Two electrons on a ring with a barrier

Two electrons (ħ = m = 1) move in the continuum on a ring of circumference 6, with −3 ≤ x ≤ 3, in the potential v(x) = χ[−0.5, 0.5], where χ is 1 on its interval and 0 elsewhere. They have the softened Coulomb repulsion w(r) = 1/√(r² + 0.25) along the chord r = (6/π)|sin(πΔx/6)|. E is the lowest singlet without flux. What does a flux Φ of half a quantum do?

Bounds, including those on w and one-electron levels, are rounded outwards (lower ones down, upper ones up). Tabulated gaps come from the printed numbers.

The lowest one-electron levels are:
Φ | orbital | free wavenumber | energy to first order in v | certified at least
0 | 1 | 0 | 0 + 0.167 | 0.092
0 | 2, 3 | ±(1/3)π | 0.548 + 0.167 ± 0.138 | 0.573, 0.847
0 | 4, 5 | ±(2/3)π | 2.193 + 0.167 ± 0.069 | 2.282, 2.469
½ | 1, 2 | ±(1/6)π | 0.137 + 0.167 ± 0.159 | 0.143, 0.371
Dropping w gives E ≥ 2 × 0.092 = 0.184, and w ≥ w(6/π) ≥ 0.506 raises that to 0.690.

A preliminary trial state gives E ≤ 1.01. Bazley's inequality w ≥ P[P(w + c)⁻¹P]⁻¹P − c holds for any projection P and shift c > 0. If P keeps the orbital products with energy under the cutoff 1.01 + c, all others stay at or above 1.01, and a finite matrix gives the bound. For the orbitals (1,1) alone, ⟨w⟩ ≈ 0.966 would become 1/0.8879 − 0.3 ≈ 0.826 at c = 0.3. The cutoff 1.31 keeps (1,1), (1,2), (1,3) and (2,2), where 1/(w + 0.3) ≈ [[0.888, 0, −0.108, −0.188], [0, 0.739, 0, 0], [−0.108, 0, 0.813, 0.087], [−0.188, 0, 0.087, 0.910]]. From unrounded entries and orbital energies, H becomes [[1.077, 0, 0.134, 0.234], [0, 1.719, 0, 0], [0.134, 0, 1.898, −0.092], [0.234, 0, −0.092, 2.003]], which gives 0.995. The final trial state's main configurations in the first eight orbitals have these uncertified weights.
orbitals | energy | in that matrix's lowest state | in the final trial state
(1,1) | 2 × 0.092 = 0.184 | 0.9160 | 0.8898
(2,2) | 2 × 0.573 = 1.146 | 0.0564 | 0.0638
(1,3) | 0.092 + 0.847 = 0.939 | 0.0276 | 0.0319
(3,3) | 2 × 0.847 = 1.694 | left out | 0.0138
(2,4) | 0.573 + 2.282 = 2.855 | left out | 0.0003
all others | – | under 0.0005 | 0.0004

Rayleigh–Ritz gives upper bounds, and gaps are relative to w's effect, 0.824.
c | cutoff | states | lower | upper | gap | time
0.3 | 1.31 | 4 | 0.995 | 1.035 | 4.9% | 40 ms
3 | 4.01 | 12 | 1.0075 | 1.0098 | 0.28% | 40 ms
10 | 11.01 | 34 | 1.008182 | 1.008261 | 0.0096% | 40 ms
30 | 31.01 | 94 | 1.008210 | 1.008223 | 0.0016% | 60 ms
At the fixed cutoff 11.01, c = 0.5 gives 1.007801, c = 5 gives 1.008127, c = 10 gives 1.008182 and c = 11 gives only the omitted states' 11.01 − 11 = 0.01. Altogether 1.008210 ≤ E ≤ 1.008223. Even without w, the enclosures of the orbital energies would leave a gap of 6.2×10⁻⁶.

The same method encloses the other states.
state | bound without w | main orbitals and weight | lower | upper | minus E
lowest triplet at Φ = 0 | 0.665 | (1,2), 99% | 1.2725541 | 1.2725627 | [0.2643311, 0.2643527]
lowest singlet at Φ = ½ | 0.286 | (1,1), 78% | 1.1575987 | 1.1576068 | [0.1493757, 0.1493968]
lowest triplet at Φ = ½ | 0.514 | (1,2), 99% | 1.124793 | 1.124806 | [0.116570, 0.116596]
The flux raises the ground state by between 0.116570 and 0.116596. The ground state is a singlet at Φ = 0 and a triplet at Φ = ½.

Other repulsions give:
w | ground state at Φ = 0 | at Φ = ½ | shift
0.1/√(r² + 0.25) | singlet [0.27938, 0.27940] | singlet [0.39030, 0.39031] | [0.11090, 0.11093]
0.25/√(r² + 0.25) | singlet [0.41569, 0.41571] | singlet [0.53779, 0.53781] | [0.12208, 0.12212]
0.5/√(r² + 0.25) | singlet [0.62793, 0.62795] | singlet [0.76444, 0.76445] | [0.13649, 0.13652]
1.5/√(r² + 0.25) | singlet [1.34989, 1.34991] | triplet [1.42259, 1.42261] | [0.07268, 0.07272]